Ising model on the triangular bilayer, with J₁, J₁′ and J₄

The infinite triangular bilayer consists of the integer points (x, y, z) with z = 0 or 1, with metric R² = x² + xy + y² + z². Each site has a spin σ = ±1, and H = Σ J σᵢσⱼ, counting each pair once, with couplings labelled by symmetry class.

class | R² | example | pairs per site
1 | 1 | (0,0,0) to (1,0,0), Δz = 0 | 3
1′ | 1 | (0,0,0) to (0,0,1), Δz = ±1 | 1/2
4 | 4 | (0,0,0) to (2,0,0), Δz = 0 | 3

Bound the ground-state energy per site, E₀, for (J₁, J₁′, J₄) = (−8, −2, 7), (−1, 1, 1), (3, −2, 1) and (4, 1, 1).

With spatial averages C = ⟨σᵢσⱼ⟩, the energy per site is E = 3J₁C₁ + (1/2)J₁′C₁′ + 3J₄C₄. An inequality that holds in every state of a small cluster can be averaged over all the cluster's symmetry images. That makes it a linear constraint on these moments in any configuration, periodic or not. Below, a, b, c, … are the values on a cluster's sites, in order, and brackets give the classes of their pairs. Each step adds a constraint that the last optimum violates, and minimizes E again. The steps were picked from a wider search, with the final certificate known.

For (−8, −2, 7), E = −24C₁ − C₁′ + 21C₄. Term by term, E ≥ −46 at the moments (C₁, C₁′, C₄) = (1, 1, −1).
On the straight row a (0,0,0), b (1,0,0), c (2,0,0) [ab, bc in class 1; ac in 4], ⟨(a−b+c)²⟩ = 3 − 4C₁ + 2C₄ ≥ 1, as the sum is odd, so L₁ = 1 − 2C₁ + C₄ ≥ 0. It was −2 at the last optimum; now linear programming gives E ≥ −22 at (0, 1, −1).
On the equilateral triangle a (0,0,0), b (2,0,0), c (0,2,0) [all pairs in class 4], (a+b+c)² ≥ 1 gives L₂ = 1 + 3C₄ ≥ 0. It was −2; now E ≥ −16 at (1/3, 1, −1/3).
The certificate is E + 16 = 12L₁ + 3L₂ + (1 − C₁′), in which no term is negative. From above, a search of periodic cells suggests σ = −1 only where y ≡ 0, 1 mod 4 (8-site cell). Per cell 8 of 24, 0 of 4 and 16 of 24 pairs are antiparallel, which matches the optimum, so E₀ = −16.
Relative to the ordering energy (a uniformly random configuration’s energy minus this one’s), 16, the gap went 188%, 38%, 0, and dropping one constraint reopens it to 100% (L₁) or 38% (L₂). For general couplings the multipliers are −3J₁/2 on L₁, (J₁ + 2J₄)/2 on L₂ and −J₁′/2 on (1 − C₁′). Varying J₁′ alone, the proof holds for J₁′ ≤ 0. Above 0 the structure is beaten by σ = −1 only where y + 2z ≡ 0, 1 mod 4 (8-site cell), with moments (1/3, −1, −1/3).

For (−1, 1, 1), E = −3C₁ + (1/2)C₁′ + 3C₄. With L₁ and L₂, E ≥ −5/2 at (1/3, −1, −1/3).
The certificate is E + 5/2 = (3/2)L₁ + (1/2)L₂ + (1/2)(1 + C₁′). Take σ = −1 only where y + 2z ≡ 0, 1 mod 4 (8-site cell). Per cell 8 of 24, 4 of 4 and 16 of 24 pairs are antiparallel, which matches the optimum, so E₀ = −5/2.
Relative to the ordering energy, 5/2, dropping one constraint reopens the gap to 80% (L₁) or 40% (L₂). As C₁ = 1/3 − (1/2)L₁ + (1/6)L₂, any configuration within ε of E₀ has 1/3 − (1/3)ε ≤ C₁ ≤ 1/3 + (1/3)ε.

For (3, −2, 1), E = 9C₁ − C₁′ + 3C₄. With L₁ and L₂, E ≥ −11 at (−1, 1, −1/3).
On (0,0,0), (1,0,0), (0,1,0) [all pairs in class 1], (a+b+c)² ≥ 1 gives L₃ = 1 + 3C₁ ≥ 0. It was −2; now E ≥ −5 at (−1/3, 1, −1/3).
The certificate is E + 5 = L₂ + 3L₃ + (1 − C₁′). Take σ = +1 only where x − y ≡ 0 mod 3 (6-site cell). Per cell 12 of 18, 0 of 3 and 12 of 18 pairs are antiparallel, which matches the optimum, so E₀ = −5.
Relative to the ordering energy, 5, the gap went 120%, 0, and dropping one constraint reopens it to 40% (L₂) or 120% (L₃). The simpler choice of σ = −1 only where y ≡ 0 mod 2 (4-site cell) has moments (−1/3, 1, 1), so the certificate's nonzero term is L₂ = 4, and it lies 4 above the lower bound.

For (4, 1, 1), E = 12C₁ + (1/2)C₁′ + 3C₄. With L₁ to L₃, E ≥ −11/2 at (−1/3, −1, −1/3).
The certificate is E + 11/2 = L₂ + 4L₃ + (1/2)(1 + C₁′). Take σ = −1 only at (0,0,0), (0,1,0), (1,0,1), with periods (1,1,0), (−1,2,0) (6-site cell). Per cell 12 of 18, 3 of 3 and 12 of 18 pairs are antiparallel, which matches the optimum, so E₀ = −11/2.
Relative to the ordering energy, 11/2, dropping one constraint reopens the gap to 36% (L₂) or 145% (L₃). For general couplings the multipliers are J₄ on L₂, J₁ on L₃ and J₁′/2 on (1 + C₁′). Varying J₄ alone, the proof holds for J₄ ≥ 0. Below 0 the structure is beaten by σ = −1 only where y + z ≡ 0 mod 2 (4-site cell), with moments (−1/3, −1, 1).

The searches whose results were kept took 0.4 s.